Casimir inequalities for a spin-1 Heisenberg strip with two sites and two triangles per cell

Each cell n ∈ ℤ has spins aₙ and bₙ of length 1 (ħ = 1), and

H = Σₙ [aₙ·bₙ + bₙ·aₙ₊₂ + aₙ·aₙ₊₁ + aₙ·aₙ₊₂].

Bound the ground-state energy per cell, e, in exact rationals by adding angular momenta.

Bounds and percentage ranges are rounded outwards (lower ends down, upper ends up), but a fraction's decimal after ≈ is rounded to the nearest. The gap and percentages come from the printed bounds.

Averaged over n, let x = ⟨aₙ·bₙ + bₙ·aₙ₊₂⟩/2, y = ⟨aₙ·aₙ₊₁⟩ and z = ⟨aₙ·aₙ₊₂⟩, so that e = 2x + y + z. A block here is two groups of spins, with one coupling inside each and one between them. The pairs in a group of total length A add up to [A(A + 1) − Σs(s + 1)]/2, and groups of lengths A ≥ B have a scalar product in [−B(A + 1), AB]. A block's lowest level, averaged over its images under the lattice's symmetries, is a linear inequality on the means, and a linear program combines these.

Single bonds give x ≥ −2, y ≥ −2 and z ≥ −2, so e ≥ −4 − 2 − 2 = −8.

Blocks of three spins:
- With a₁ + a₃ of length 0, 1 or 2, 2 b₁·(a₁ + a₃) + a₁·a₃ is at least 0 − 2 = −2, −4 − 1 = −5 or −6 + 1 = −5, so 4x + z ≥ −5 (the last optimum had −10).
- (a₁ + a₂ + a₃)² ≥ 0 puts its three pairs' sum at or above (0 − 3×2)/2, so 2y + z ≥ −3 (was −6).
Then e = (1/2)(4x + z) + (1/2)(2y + z) ≥ −5/2 − 3/2 = −4. An optimal point is x = −1, y = −1, z = −1.

Blocks of four spins:
- With a₁ + a₃ of length 0, 1 or 2, 2 (a₁ + a₃)·(b₁ + a₂) + 3 a₁·a₃ is at least 0 − 6 = −6, −6 − 3 = −9 or −12 + 3 = −9, so 4x + 4y + 3z ≥ −9 (was −11).
Then e = (1/4)(4x + 4y + 3z) + (1/4)(4x + z) ≥ −9/4 − 5/4 = −7/2 = −3.5. An optimal point is x = −1, y = −1/2, z = −1. Such blocks of five or six gain nothing in x, y and z alone.

Bring in the uncoupled p = ⟨bₙ·aₙ₊₁⟩, q = ⟨aₙ·bₙ₊₁ + bₙ·aₙ₊₃⟩/2, r = ⟨bₙ·bₙ₊₂⟩ and t = ⟨aₙ·bₙ₊₂ + bₙ·aₙ₊₄⟩/2, which must cancel in the end:
- With a₁ + b₁ + a₃ of length 0, 1, 2 or 3, a₂·(a₁ + b₁ + a₃) + 2 (a₁·b₁ + a₁·a₃ + b₁·a₃) is at least 0 − 6 = −6, −2 − 4 = −6, −3 + 0 = −3 or −4 + 6 = 2, so 4x + 2y + 2z + p ≥ −6.
- With a₁ + b₁ + a₂ + b₃ of length 0, 1, 2, 3 or 4, 3 a₃·(a₁ + b₁ + a₂ + b₃) + a₁·b₁ + a₁·a₂ + a₁·b₃ + b₁·a₂ + b₁·b₃ + a₂·b₃ is at least −4, −9, −10, −10 or −9, so 7x + 4y + 3z + p + q + r + t ≥ −10.
- With a₁ + a₃ of length 0, 1 or 2, b₁·(a₁ + a₃) + 2 a₁·a₃ is at least 0 − 4 = −4, −2 − 2 = −4 or −3 + 2 = −1, so x + z ≥ −2.
- With a₁ + b₁ of length 0, 1 or 2, −2 b₃·(a₁ + b₁) + a₁·b₁ is at least 0 − 2 = −2, −2 − 1 = −3 or −4 + 1 = −3, so x − 2r − 2t ≥ −3.
- With a₁ + b₁ of length 0, 1 or 2, −b₃·(a₁ + b₁) + a₁·b₁ is at least 0 − 2 = −2, −1 − 1 = −2 or −2 + 1 = −1, so x − r − t ≥ −2.
- With b₁ + b₃ and a₂ + a₄ of lengths (0, 0), (0, 1), (0, 2), (1, 0), (1, 1), (1, 2), (2, 0), (2, 1) or (2, 2), −3 (b₁ + b₃)·(a₂ + a₄) + b₁·b₃ + 3 a₂·a₄ is at least −8, −5, 1, −7, −7, −4, −5, −8 or −8, so 3z − 6p − 6q + r ≥ −8.
- With a₂ + b₃ of length 0, 1 or 2, −2 b₁·(a₂ + b₃) + a₂·b₃ is at least 0 − 2 = −2, −2 − 1 = −3 or −4 + 1 = −3, so −2p + q − 2r ≥ −3.
Then e = (3/50)(4x + 2y + 2z + p) + (11/50)(7x + 4y + 3z + p + q + r + t) + (1/10)(x + z) + (1/10)(x − 2r − 2t) + (1/50)(x − r − t) + (1/25)(3z − 6p − 6q + r) + (1/50)(−2p + q − 2r) ≥ −9/25 − 11/5 − 1/5 − 3/10 − 1/25 − 8/25 − 3/50 = −87/25 = −3.48. An optimal point is x = −1, y = −12/25, z = −1, p = 24/25, q = −1/25, r = 13/25, t = 12/25.

All two-group blocks of up to six among nine consecutive spins (ordered a₁, b₁, a₂, …), with 13 unknowns, give e ≥ −3.3706 from 13 inequalities, a separate certificate that is not printed. The uncoupled p, q, r and t were picked with hindsight, by trying subsets of the means in this program's certificate.

From above, take products of blocks in which two groups at full length are coupled to their least total spin. The projection theorem gives the moments, and a bond between blocks has their product. Periods of 1, 2, 3 and 4 cells were searched.
- Single spins, repeated every two cells: point a₁, b₂ up and b₁, a₂ down. Then x = −1, y = −1 and z = 1, so e ≤ −2.
- Pairs: nothing lower was found.
- Up to four spins, repeated every four cells: couple b₁ + a₂ + b₃ (spin 3) with a₃ to total spin 2, pointing down, so that, for example, ⟨b₁·a₃⟩ = −4/3, ⟨bᶻ₁⟩ = −8/9 and ⟨aᶻ₃⟩ = 2/3; likewise b₂ + b₄ + a₅ with a₄, pointing up. Then x = (−4×64/81 − 4×4/3)/8 = −86/81, y = (−64/81 − 2×4/3 − 4/9)/4 = −79/81 and z = 16/27, so e ≤ −203/81 ≈ −2.5062.

Numerically, locally translation-invariant density matrices on 7 spins certify e ≥ −3.024 (0.6 s for the best cluster tried), and a matrix-product state of bond dimension 32 certifies e ≤ −2.927 (1 s). The gap between the rational bounds −3.3706 (from all two-group blocks) and −203/81 is 0.864, about 30% of |e| ≈ 2.927. By the numerical bounds, the rational lower bound's own error is 40 to 52% of that gap.

The matrix-product state has x = −1.198, y = −0.978, z = 0.446, p = 0.920, q = 0.528, r = 0.606 and t = −0.235 (uncertified). Its excess over −87/25 is the sum of each inequality's slack times its multiplier:

inequality | slack | multiplier | product
4x + 2y + 2z + p ≥ −6 | 1.064 | 3/50 | 0.064
7x + 4y + 3z + p + q + r + t ≥ −10 | 0.859 | 11/50 | 0.189
x + z ≥ −2 | 1.248 | 1/10 | 0.125
x − 2r − 2t ≥ −3 | 1.060 | 1/10 | 0.106
x − r − t ≥ −2 | 0.431 | 1/50 | 0.009
3z − 6p − 6q + r ≥ −8 | 1.256 | 1/25 | 0.050
−2p + q − 2r ≥ −3 | 0.476 | 1/50 | 0.010

These products, from the rounded means, add up to 0.553.

With coupling J on the z bonds, e = 2x + y + Jz. Keep to coupled pairs. Other blocks then matter too:
- a₃·(b₁ + a₂ + b₃ + a₄) ≥ −1×(4 + 1), so x + y ≥ −5/2.
- a₃·(b₁ + a₂ + b₃) ≥ −1×(3 + 1), so 2x + y ≥ −4.
- With a₁ + a₃ of length 0, 1 or 2, (a₁ + a₃)·(b₁ + a₂) + 3 a₁·a₃ is at least 0 − 6 = −6, −3 − 3 = −6 or −6 + 3 = −3, so 2x + 2y + 3z ≥ −6.
- a₃·(a₁ + a₅) ≥ −1×(2 + 1), so z ≥ −3/2.

J | optimal x, y, z | e ≥
0 to 1/4 | −3/2, −1, 1 | −4 + J
1/4 to 1 | −4/3, −7/6, 1/3 | −23/6 + (1/3)J
1 to 5/2 | −1, −1/2, −1 | −5/2 − J
5/2 to 4 | −1/2, −1/4, −3/2 | −5/4 − (3/2)J